Lowest level of a quantum-well structure with 500 meV barriers

In this cross-section the outer rectangles reach to infinity. The inner columns are 8, 5 and 6 nm wide, and the inner rows, from the top, 8, 5 and 5 nm high.

  1    2    3    4    5
  6   [7]  [8]  [9]  10
 11  [12]  13   14   15
 16  [17] [18] [19] [20]
 21   22  [23]  24   25

Brackets mark the well material, with V = 0 and effective mass m = 0.04. Elsewhere V = 500 meV and m = 0.08. Bound the lowest level E of −∇·c∇ + V in the plane, where c = (38.1/m) meV·nm², and its binding energy below the continuum of the quantum wells. Where is the coarse lower bound's slack?

Bounds, including those on the binding energy, are rounded outwards (lower ones down, upper ones up). Gaps and binding energies come from the printed bounds.

In meV and nm, c = 952.5 in the well and 476.3 outside. Motion along any one column or row costs at least that line's one-dimensional lowest level ε.

line | well widths | ε ≥
column 1, 6, 11, 16, 21 | no well | 500
column 2, 7, 12, 17, 22 | 18 nm | 19.6
column 3, 8, 13, 18, 23 | 8 nm and unbounded | 0
column 4, 9, 14, 19, 24 | 8 nm and 5 nm | 67.1
column 5, 10, 15, 20, 25 | 5 nm | 121.8
row 1, 2, 3, 4, 5 | no well | 500
row 6, 7, 8, 9, 10 | 19 nm | 17.9
row 11, 12, 13, 14, 15 | 8 nm | 67.1
row 16, 17, 18, 19, 20 | unbounded | 0
row 21, 22, 23, 24, 25 | 5 nm | 121.8

The outermost lines put the continuum's edge between 121.880 and 121.881. With ε as the potential along the other axis, and the smaller c throughout, the adiabatic bound is E ≥ 26.2 by columns and 40.3 by rows. Hard walls around a 19×8 nm rectangle give E ≤ 952.5×425π²/23104 ≤ 173.0, too high to show binding.

Hersch's method gives each shared border its own number p, and adds p∫ψ² over that border to the energy on one side and −p∫ψ² on the other, which changes nothing in total. Each rectangle then separates into intervals with these Robin coefficients at their ends (c∂ψ/∂n + pψ = 0), and E is at least the lowest rectangle's level. The table gives each interval's two coefficients and its ground state, with rounded constants and coordinates measured within the rectangle, and adds up the exact levels, each rounded down.

rectangle | x ends: ground state | y ends: ground state | level ≥
1 | (open, −320): exp(0.672x) | (−320, open): exp(−0.672y) | 500 − 215.1 − 215.1 = 69.8
2 | (320, 0): cos(0.166(8−x)) | (−460, open): exp(−0.966y) | 500 + 13.1 − 444.4 = 68.7
3 | (0, 60): cos(0.144x) | (−460, open): exp(−0.966y) | 500 + 9.8 − 444.4 = 65.4
4 | (−60, 325): sin(0.0565(6−x) + 0.083) | (−455, open): exp(−0.955y) | 500 + 1.5 − 434.7 = 66.8
5 | (−325, open): exp(−0.682x) | (−315, open): exp(−0.661y) | 500 − 221.8 − 208.4 = 69.8
6 | (open, −460): exp(0.966x) | (−15, 320): sin(0.143(8−y) + 0.21) | 500 − 444.4 + 9.7 = 65.3
7 | (460, 60): sin(0.190x + 0.37) | (35, 460): sin(0.178(8−y) + 0.35) | 34.2 + 30.0 = 64.2
8 | (−60, 125): sin(0.0695(5−x) + 0.49) | (315, 460): sin(0.251(8−y) + 0.48) | 4.5 + 60.2 = 64.7
9 | (−125, 475): sinh(0.0493(6−x) + 0.099) | (470, 455): sin(0.267y + 0.50) | −2.4 + 67.8 = 65.4
10 | (−475, open): exp(−0.997x) | (335, 315): sin(0.292y + 0.39) | 500 − 473.8 + 40.5 = 66.7
11 | (open, −460): exp(0.966x) | (60, 15): cos(0.167y − 0.65) | 500 − 444.4 + 13.2 = 68.8
12 | (460, 315): sin(0.251x + 0.48) | (70, −35): cos(0.0662y − 0.84) | 60.2 + 4.1 = 64.3
13 | (−315, −105): cosh(0.665(5−x) − 0.34) | (−290, −315): cosh(0.685y − 1.4) | 500 − 210.6 − 223.8 = 65.6
14 | (105, 275): sin(0.292(6−x) + 0.47) | (−465, −470): cosh(0.996y − 2.3) | 500 + 40.5 − 472.7 = 67.8
15 | (−275, open): exp(−0.577x) | (−350, −335): cosh(0.756(5−y) − 1.7) | 500 − 158.8 − 272.5 = 68.7
16 | (open, −460): exp(0.966x) | (445, −60): sin(0.136y + 0.14) | 500 − 444.4 + 8.7 = 64.3
17 | (460, 115): sin(0.210x + 0.41) | (400, −70): sin(0.155y + 0.35) | 42.0 + 22.8 = 64.8
18 | (−115, 190): sinh(0.0859(5−x) + 0.46) | (160, 290): cos(0.276y − 0.55) | −7.1 + 72.6 = 65.5
19 | (−190, 220): sinh(0.196(6−x) + 1.3) | (235, 465): cos(0.326y − 0.65) | −36.8 + 101.2 = 64.4
20 | (−220, open): exp(−0.231x) | (455, 350): cos(0.350y − 0.94) | −50.9 + 116.5 = 65.6
21 | (open, −75): exp(0.157x) | (open, −445): exp(0.934y) | 500 − 11.9 − 415.9 = 72.2
22 | (75, −215): cosh(0.452x + 0.36) | (open, −400): exp(0.840y) | 500 − 97.2 − 336.0 = 66.8
23 | (215, 390): cos(0.310x − 0.63) | (open, −160): exp(0.168y) | 91.6 − 26.9 = 64.7
24 | (−390, 5): cosh(0.819(6−x) + 0.013) | (open, −235): exp(0.493y) | 500 − 319.5 − 116.0 = 64.5
25 | (−5, open): exp(−0.0105x) | (open, −455): exp(0.955y) | 500 − 0.1 − 434.7 = 65.2

Hence E ≥ 64.2, set by rectangle 7. Subdividing tightens this. Each row below uses the optimal p on its grid for the lower bound, and Rayleigh–Ritz with piecewise biquadratic functions for the upper one. Those end in exponential tails.

parts per inner side | per open side | numbers p | lower | upper | gap/binding | time
1 | 1 | 40 | 64.70 | 69.72 | 9.2% | 8 ms
2 | 2 | 180 | 66.23 | 67.74 | 2.8% | 30 ms
4 | 4 | 760 | 67.02 | 67.42 | 0.73% | 80 ms
8 | 8 | 3120 | 67.267 | 67.362 | 0.17% | 0.5 s
16 | 17 | 13284 | 67.333 | 67.357 | 0.044% | 3.8 s

It binds by 54.523 to 54.548 meV (the table divides by the first), where the adiabatic bound allows 81.6 and the certificate 57.7.

With undivided rectangles, the best p makes all 25 levels equal, and their Lagrange multipliers act as probabilities. On the best trial state the 25 inequalities have a total slack of 67.357 − 64.70 ≈ 2.7. The shares, uncertified, are:

rectangle | multiplier | trial probability | slack
7 | 33.9% | 37.6% | 19.5%
12 | 23.8% | 22.4% | 8.8%
8 | 18.1% | 18.4% | 11.1%
17 | 9.7% | 8.7% | 6.7%
9 | 5.3% | 5.6% | 0.4%
18 | 3.3% | 2.3% | 9.0%
13 | 1.2% | 1.5% | 30.6%
23 | 1.7% | 0.7% | 2.1%
6 | 0.4% | 0.5% | 0.2%
19 | 0.6% | 0.3% | 0.4%
22 | 0.3% | 0.3% | 7.4%
14 | 0.1% | 0.1% | 1.8%
24 | 0.1% | <0.1% | 1.2%
the other twelve together | 1.5% | 1.6% | 0.8%